5 fermions (3 up, 2 down) with Coulomb and linear forces in 2D

In the 2D continuum (ħ = 1), 5 fermions (3 up, 2 down) have H = Σ pᵢ²/2 + Σ (−1/rᵢⱼ + 5rᵢⱼ), with 10 pairs. Bound the lowest energy E at zero total momentum.

Final and intermediate bounds are rounded outwards (lower ones down, upper ones up), with their coefficients rounded in the safe direction. Gaps come from the printed numbers.

1. Hall and Post's identity. At zero total momentum Σ pᵢ² = Σ (pᵢ − pⱼ)²/5, so H is 2/5 of a sum over pairs of h = −∇² − 5/(2r) + 25r/2. Total spin at least 1/2 makes at least 3·5·3/8 + 3/8 = 6 of the 10 pairs triplets on average, and those are odd in r. Odd levels lie higher, so that least number is the worst case.

2. A Coulomb envelope. Positive powers of r are convex in 1/r, so they lie above their tangents, and −∇² − g/r ≥ −g²/(2ℓ + 1)² at angular momentum ℓ.
Touching at r = 0.17, h ≥ −∇² + 4.25 − 2.86125/r ≥ 4.25 − 2.86125²/1 ≥ −3.937 for even pairs.
Touching at r = 0.6, h ≥ −∇² + 15 − 7/r ≥ 15 − 7²/9 ≥ 9.555 for odd pairs.
So E ≥ 1.6(−3.937) + 2.4·9.555 ≥ 16.63.

3. Local energies. If φu > 0 and Q = r(h − ε)(φu)/φ ≥ 0, then h ≥ ε at that angular momentum, by Barta's inequality. The polynomial u is the series solution of Q = 0, cut off and rounded down.
Even pairs are lowest at ℓ = 0.
ε = −2.5, φ = exp(−4.1r): Q = −ru″ − (1 − 8.2r)u′ + (1.6 − 14.31r + 12.5r²)u.
Then u = 1 + 1.6r gives Q ≥ 1.37r − 10.4r² + 20r³ ≥ 0, as 10.4² ≤ 4·1.37·20.
ε = −2.17, φ = exp(−5r): Q = −ru″ − (1 − 10r)u′ + (2.5 − 22.83r + 12.5r²)u.
Then u = 1 + 2.5r + 2.1r² gives Q ≥ 0.02r + 2.67r² − 16.7r³ + 26.2r⁴ ≥ 0, as 16.7² ≤ 4·2.67·26.2.
ε = −2.08, φ = exp(−5.8r): Q = −ru″ − (1 − 11.6r)u′ + (3.3 − 31.56r + 12.5r²)u.
Then u = 1 + 3.3r + 4.40r² + 2.77r³ gives Q ≥ 0.01r + 0.022r² + 7.923r³ − 32.43r⁴ + 34.62r⁵ ≥ 0, as 32.43² ≤ 4·7.923·34.62.
Odd pairs are lowest at ℓ = 1.
ε = 10.4, φ = r·exp(−3.2r): Q = −ru″ − (3 − 6.4r)u′ + (7.1 − 20.64r + 12.5r²)u.
Then u = 1 + 2.36r gives Q ≥ 0.02 + 11.22r − 36.22r² + 29.5r³ ≥ 0, as 36.22² ≤ 4·11.22·29.5.
ε = 11.0, φ = r·exp(−4.1r): Q = −ru″ − (3 − 8.2r)u′ + (9.8 − 27.81r + 12.5r²)u.
Then u = 1 + 3.266r + 3.872r² gives Q ≥ 0.002 + 0.002r + 23.118r² − 66.856r³ + 48.4r⁴ ≥ 0, as 66.856² ≤ 4·23.118·48.4.
ε = 11.2, φ = r·exp(−4.7r): Q = −ru″ − (3 − 9.4r)u′ + (11.6 − 33.29r + 12.5r²)u.
Then u = 1 + 3.86r + 5.97r² + 4.36r³ gives Q ≥ 0.02 + 0.01r + 0.0886r² + 23.03r³ − 70.52r⁴ + 54.5r⁵ ≥ 0, as 70.52² ≤ 4·23.03·54.5.
The first polynomials give E ≥ 1.6(−2.5) + 2.4·10.4 = 20.96, and the last E ≥ 1.6(−2.08) + 2.4·11.2 ≥ 23.55.

4. A trial state. Fill the unit oscillator's orbitals, labelled by right and left circular quanta: (0,0) (1,0) (0,1) for spin up; (0,0) (1,0) for spin down. The pair distribution follows from the form factors ⟨a|e^(ik·r)|b⟩, quoted without e^(−x/2), where x = k²/2. Each mode contributes the Laguerre polynomial Lₙ(y) on the diagonal, and the squared modulus (m!/n!)y^(n−m)[Lₘ^(n−m)(y)]² between m < n quanta, with y = x/2. The squared form factors between different orbitals are x/2 for (0,0)(1,0), (0,0)(0,1); x²/4 for (1,0)(0,1).
The diagonal form factors sum to 5 − 3x/2, whose square is 25 − 15x + 9x²/4.
Exchange removes the sum of all squared moduli, 3 + x² (spin up) and 2 + x²/4 (spin down).
Halving the rest, Σ⟨e^(ik·rᵢⱼ)⟩ = (10 − 15x/2 + x²/2)e^(−x). By Fourier transformation, xʲe^(−x) adds to ⟨rˢ⟩ the Gaussian's value times (−s/2)(1 − s/2)…(j − 1 − s/2).
In Σ⟨1/rᵢⱼ⟩ the powers of x count as 1, 1/2, 3/4 times √(π/2), which gives (10 − 15/4 + 3/8)·√(π/2) ≥ 8.3032.
In Σ⟨rᵢⱼ⟩ the powers of x count as 1, −1/2, −1/4 times √(π/2), which gives (10 + 15/4 − 1/8)·√(π/2) ≤ 17.077.
No particle can lose a quantum, so the centre of mass is in its ground state, and the relative motion has the oscillator energy 3 + 4 = 7, half of it kinetic.

5. The upper bound. Stretching that state by t gives ⟨H⟩ ≤ 7/(2t²) − 8.3032/t + 85.385t. At t = 0.36, E ≤ 34.69.

Result: 23.55 ≤ E ≤ 34.69. Relative to the trial state's kinetic energy, (7/2)/0.36² ≈ 27.0, the gaps are 66.9% (Coulomb envelope), 50.9% (first polynomial) and 41.3% (last polynomial). The pair's numerical solution, which guided each ε, would give 24.54 (uncertified).

Second case. 5 fermions (3 up, 2 down) have H = Σ pᵢ²/2 + Σ (−1/rᵢⱼ + 12rᵢⱼ), with 10 pairs.

1. Hall and Post's identity. At zero total momentum Σ pᵢ² = Σ (pᵢ − pⱼ)²/5, so H is 2/5 of a sum over pairs of h = −∇² − 5/(2r) + 30r. Total spin at least 1/2 makes at least 3·5·3/8 + 3/8 = 6 of the 10 pairs triplets on average, and those are odd in r.

2. A Coulomb envelope.
Touching at r = 0.16, h ≥ −∇² + 9.6 − 3.268/r ≥ 9.6 − 3.268²/1 ≥ −1.080 for even pairs.
Touching at r = 0.48, h ≥ −∇² + 28.8 − 9.412/r ≥ 28.8 − 9.412²/9 ≥ 18.957 for odd pairs.
So E ≥ 1.6(−1.080) + 2.4·18.957 ≥ 43.76.

3. Local energies.
Even pairs are lowest at ℓ = 0.
ε = 1.6, φ = exp(−5r): Q = −ru″ − (1 − 10r)u′ + (2.5 − 26.6r + 30r²)u.
Then u = 1 + 2.5r gives Q ≥ 4.65r − 36.5r² + 75r³ ≥ 0, as 36.5² ≤ 4·4.65·75.
ε = 2.4, φ = exp(−6.1r): Q = −ru″ − (1 − 12.2r)u′ + (3.6 − 39.61r + 30r²)u.
Then u = 1 + 3.6r + 4.3r² gives Q ≥ 0.07r + 7.80r² − 62.4r³ + 129r⁴ ≥ 0, as 62.4² ≤ 4·7.80·129.
ε = 2.68, φ = exp(−7.2r): Q = −ru″ − (1 − 14.4r)u′ + (4.7 − 54.52r + 30r²)u.
Then u = 1 + 4.7r + 8.8r² + 7.6r³ gives Q ≥ 0.05r + 0.156r² + 25.2r³ − 151r⁴ + 228r⁵ ≥ 0, as 151² ≤ 4·25.2·228.
Odd pairs are lowest at ℓ = 1.
ε = 20.3, φ = r·exp(−4.2r): Q = −ru″ − (3 − 8.4r)u′ + (10.1 − 37.94r + 30r²)u.
Then u = 1 + 3.3r gives Q ≥ 0.2 + 23.1r − 95.3r² + 99r³ ≥ 0, as 95.3² ≤ 4·23.1·99.
ε = 21.3, φ = r·exp(−5.3r): Q = −ru″ − (3 − 10.6r)u′ + (13.4 − 49.39r + 30r²)u.
Then u = 1 + 4.4r + 7.0r² gives Q ≥ 0.2 + 0.21r + 54.8r² − 214r³ + 210r⁴ ≥ 0, as 214² ≤ 4·54.8·210.
ε = 22.0, φ = r·exp(−6.3r): Q = −ru″ − (3 − 12.6r)u′ + (16.4 − 61.69r + 30r²)u.
Then u = 1 + 5.466r + 12.10r² + 13.07r³ gives Q ≥ 0.002 + 0.024r + 0.11246r² + 125.92r³ − 443.29r⁴ + 392.1r⁵ ≥ 0, as 443.29² ≤ 4·125.92·392.1.
The first polynomials give E ≥ 1.6·1.6 + 2.4·20.3 = 51.28, and the last E ≥ 1.6·2.68 + 2.4·22.0 ≥ 57.08.

4. A trial state. As in the last case.

5. The upper bound. Stretching that state by t gives ⟨H⟩ ≤ 7/(2t²) − 8.3032/t + 204.93t. At t = 0.283, E ≤ 72.36.

Result: 57.08 ≤ E ≤ 72.36. Relative to the trial state's kinetic energy, (7/2)/0.283² ≈ 43.7, the gaps are 65.4% (Coulomb envelope), 48.2% (first polynomial) and 35.0% (last polynomial). The pair's numerical solution would give 58.81 (uncertified).